The total spin of the ground state of a Heisenberg magnet on a square

Site i has spin sᵢ and spin vector Sᵢ (ħ = 1). How large can the total spin of a ground state be, and how much does a larger spin cost?
  (a) H = S₁·S₂ + S₁·S₄ + S₂·S₃ + 2S₃·S₄, with all spins 1
  (b) H = 3S₁·S₂ + 3S₁·S₄ + 3S₂·S₃ + 2S₃·S₄, with all spins 3/2

(a) First take the state with
  S₂ + S₄ (spin 2) and S₁ + S₃ (spin 2) coupled to spin 0, with scalar product −6
In a group of sites at its largest spin p, Sᵢ acts as sᵢ/p times the group's spin, and an inner bond gives sᵢsⱼ. This gives ⟨H⟩ = −3/2 − 3/2 − 3/2 + 2·(−3/2) = −15/2 = −7.5.

If the spins of two groups of sites add up to p ≥ q, the scalar product of their spin vectors is at least −q(p + 1). Two groups of sites whose spins add up to p and q have, at total spin S, a scalar product of at least [S(S+1) − p(p+1) − q(q+1)]/2. When a block's field μ equals one of its allowed values of S, S(S+1)/2 − μS is least there. A multiplet of spin 1 or more has a member with Σᵢ Sᵢᶻ ≥ 1. On it, write H as the sum of the left sides in
  S₃·S₄ ≥ −1·2 = −2
  (S₁ + S₃)·(S₂ + S₄) − (S₁ + S₂ + S₃ + S₄)ᶻ ≥ (2 − 2·6)/2 − 1 = −6
  Σᵢ Sᵢᶻ ≥ 1
The shared terms add up: 1 + 1 = 2 for S₃·S₄; −1 + 1 = 0 for S₁ᶻ, S₃ᶻ, S₂ᶻ, S₄ᶻ. So its energy is at least −7.

Every ground state therefore has spin 0, and reaching spin 1 costs at least −7 + 15/2 = 1/2 = 0.5. Numerically (uncertified) the two energies are −7.585 and −6.444, so that is 44% of the true cost.

(b) First take the state with
  S₁ + S₃ (spin 3) and S₂ + S₄ (spin 3) coupled to spin 0, with scalar product −12
This gives ⟨H⟩ = 3·(−3) + 3·(−3) + 3·(−3) + 2·(−3) = −33.

A multiplet of spin 1 or more has a member with Σᵢ Sᵢᶻ ≥ 1. On it, write H as the sum of the left sides in
  (1/2)[S₁·S₄ − (S₁ + S₄)ᶻ] ≥ (1/2)[(2 − 2·(15/4))/2 − 1] = −15/8
  (1/2)[S₂·S₃ − (S₂ + S₃)ᶻ] ≥ −15/8
  (1/2)S₁·(S₂ + S₄) ≥ −(1/2)·(3/2)·4 = −3
  (1/2)S₂·(S₁ + S₃) ≥ −3
  2[(S₁ + S₃)·(S₂ + S₄) − (S₁ + S₂ + S₃ + S₄)ᶻ] ≥ 2[(2 − 2·12)/2 − 1] = −24
  (5/2)Σᵢ Sᵢᶻ ≥ 5/2
Here 1/2 + 1/2 + 2 = 3 for S₁·S₄, S₂·S₃, S₁·S₂; −1/2 − 2 + 5/2 = 0 for S₁ᶻ, S₄ᶻ, S₂ᶻ, S₃ᶻ. So its energy is at least −125/4 = −31.25.

Every ground state therefore has spin 0, and reaching spin 1 costs at least −125/4 + 33 = 7/4 = 1.75. Numerically the two energies are −33.048 and −30.358, so that is 65% of the true cost.